Bounds on the charge dispersion of a superconducting island with Josephson energy −6 cos φ + 5 cos 2φ + 30 cos 3φ

A superconducting island has H = 4(n − g)² + V in units of its charging energy e²/2C, with V = −6 cos φ + 5 cos 2φ + 30 cos 3φ. The phase φ has period 2π, and n = −i d/dφ counts Cooper pairs, with no cut-off. The offset charge is g. V has local minima of −35.5 at φ ≈ ±1.06; a local minimum of −19.0 at φ = π; a local maximum of 29.0 at φ = 0; local maxima of 30.9 at φ ≈ ±2.15. Bound the charge dispersion, Δ, which is the ground energy at g = ½ minus that at g = 0.

Bounds, including derived ones, are rounded outwards (lower ones down, upper ones up). The relative width of Δ's interval comes from the printed numbers.

Gauging g away makes ψ periodic at g = 0 and antiperiodic at g = ½. Let E₀ be the lowest periodic level, and E₊ and E₋ the lowest even and odd antiperiodic ones, so that Δ = min(E₊, E₋) − E₀. In z = cos φ, V = 120z³ + 10z² − 96z − 5. Each of these states has the sign of a known function G, so μₜ = ∫zᵗ Gψ dφ are moments of a positive measure (Handy and Bessis). Write (H − E)Gh = GR, with primes for d/dz. Then ∫GRψ = 0 for h = zᵗ is their recursion, and their Hankel minors are nonnegative.
For E₀, with G = 1 and μ₀ = 1:
  R = (4z² − 4)h″ + 4zh′ + (120z³ + 10z² − 96z − 5 − E)h
  120μₜ₊₃ + 10μₜ₊₂ − 96μₜ₊₁ + [(4t² − 5) − E]μₜ − 4t(t − 1)μₜ₋₂ = 0
  μ₃ = (5 + E + 96μ₁ − 10μ₂)/120
  μ₄ = (−5 − E − 84μ₁ + 12Eμ₁ + 1162μ₂)/1440
  μ₅ = (8665 + 581E + 55716μ₁ − 60Eμ₁ − 19490μ₂ + 720Eμ₂)/86400
  μ₂μ₄ − μ₃² = (−25 − 10E − E² − 960μ₁ − 192Eμ₁ + 50μ₂ + 10Eμ₂ − 9216μ₁² + 1080μ₁μ₂ + 120Eμ₁μ₂ + 11520μ₂²)/14400 ≥ 0
For E₊, with G = cos(φ/2) and μ₀ = 1:
  R = (4z² − 4)h″ + (8z − 4)h′ + (120z³ + 10z² − 96z − 4 − E)h
  120μₜ₊₃ + 10μₜ₊₂ − 96μₜ₊₁ + [4(t² + t − 1) − E]μₜ − 4tμₜ₋₁ − 4t(t − 1)μₜ₋₂ = 0
  μ₃ = (4 + E + 96μ₁ − 10μ₂)/120
  μ₄ = (44 − E − 144μ₁ + 12Eμ₁ + 1162μ₂)/1440
  μ₅ = (7844 + 581E + 61776μ₁ − 60Eμ₁ − 25970μ₂ + 720Eμ₂)/86400
  μ₂μ₄ − μ₃² = (−16 − 8E − E² − 768μ₁ − 192Eμ₁ + 520μ₂ + 10Eμ₂ − 9216μ₁² + 480μ₁μ₂ + 120Eμ₁μ₂ + 11520μ₂²)/14400 ≥ 0
For E₋, with G = sin(φ/2) and μ₀ = 1:
  R = (4z² − 4)h″ + (8z + 4)h′ + (120z³ + 10z² − 96z − 4 − E)h
  120μₜ₊₃ + 10μₜ₊₂ − 96μₜ₊₁ + [4(t² + t − 1) − E]μₜ + 4tμₜ₋₁ − 4t(t − 1)μₜ₋₂ = 0
  μ₃ = (4 + E + 96μ₁ − 10μ₂)/120
  μ₄ = (−52 − E − 144μ₁ + 12Eμ₁ + 1162μ₂)/1440
  μ₅ = (8324 + 581E + 50256μ₁ − 60Eμ₁ − 25970μ₂ + 720Eμ₂)/86400
  μ₂μ₄ − μ₃² = (−16 − 8E − E² − 768μ₁ − 192Eμ₁ − 440μ₂ + 10Eμ₂ − 9216μ₁² + 480μ₁μ₂ + 120Eμ₁μ₂ + 11520μ₂²)/14400 ≥ 0

An h with R > 0 contradicts this, and so excludes E. For G = 1 and E = −13,
  h = −z⁷ − 20z⁶ − 10z⁵ + 44z⁴ + 30z³ − 12z² − 25.7z − 8.8
  h′ = −7z⁶ − 120z⁵ − 50z⁴ + 176z³ + 90z² − 24z − 25.7
  h″ = −42z⁵ − 600z⁴ − 200z³ + 528z² + 180z − 24
  R = −120z¹⁰ − 2410z⁹ − 1304z⁸ + 6896z⁷ + 1960z⁶ − 6276z⁵ − 516z⁴ + 1959z³ − 20.8z² − 183.6z + 25.6
R is positive for −1 < z < 1, with minimum 0.98 at z ≈ 0.214. Here h changes sign at z ≈ −0.495. Kept only where h < 0, so that hR < 0, the test function is a trial state of energy below E, so E₀ < −13.
For G = cos(φ/2) and E = −15.4,
  h = −z⁷ + 20z⁶ + 10z⁵ − 31z⁴ − 33z³ + 4.8z² + 22.7z + 11.83
  h′ = −7z⁶ + 120z⁵ + 50z⁴ − 124z³ − 99z² + 9.6z + 22.7
  h″ = −42z⁵ + 600z⁴ + 200z³ − 372z² − 198z + 9.6
  R = −120z¹⁰ + 2390z⁹ + 1496z⁸ − 5775.4z⁷ − 1614z⁶ + 4224z⁵ + 506.6z⁴ − 1078.4z³ − 6.98z² + 58.3z + 5.662
R is positive for −1 < z < 1, with minimum 0.13 at z ≈ 0.434. As h > 0 too, the local energy E + R/h exceeds E, and E₊ > −15.4 (Barta).
The table has the best bounds found as more moments are used, each with an exactly checked h. Diagonalization guides the search for E.

moments up to | E₀ | E₊ | E₋ | Δ | seconds
z⁴ | [−34.5, 30.1] | [−34.6, 30.7] | [−30.3, 32.0] | ≤ 65.2 | 0.08
z⁶ | [−21.8, 3.2] | [−21.6, 7.8] | [−20.8, 5.3] | ≤ 27.1 | 0.09
z⁸ | [−19.1, −8.7] | [−17.1, −12.6] | [−18.0, −10.3] | ≤ 6.5 | 0.09
z¹⁰ | [−15.5, −13.3] | [−15.2, −13.6] | [−14.16, −13.56] | ≤ 1.9 | 0.1
z¹² | [−14.58, −14.46] | [−14.57, −14.461] | [−13.98, −13.76] | ≤ 0.119 | 0.1
z¹⁶ | [−14.5207, −14.5175] | [−14.5124, −14.5105] | [−13.88220, −13.88168] | [0.0051, 0.0102] | 0.2
z²⁰ | [−14.519136, −14.519119] | [−14.5114780, −14.5114741] | [−13.8819512, −13.8819443] | [0.0076410, 0.0076619] | 0.3
z²⁴ | [−14.51912740, −14.51912739] | [−14.51147595, −14.51147593] | [−13.88194751, −13.88194748] | [0.00765144, 0.00765147] | 0.5

The last interval for Δ has a width of 3.9×10⁻⁶ times its midpoint. At g = ½ the ground state is even about φ = 0 in this gauge, and the first excitation energy lies in [0.62952842, 0.62952847].

The same method gives Δ as the capacitance is scaled, with V and the unit of energy kept. The factor 3 was not tried, as diagonalization gives too small a Δ there.

factor | Δ
0.5 | [0.2022363, 0.2022377]
1 | [0.00765144, 0.00765147]
2 | [0.0000532821, 0.0000532865]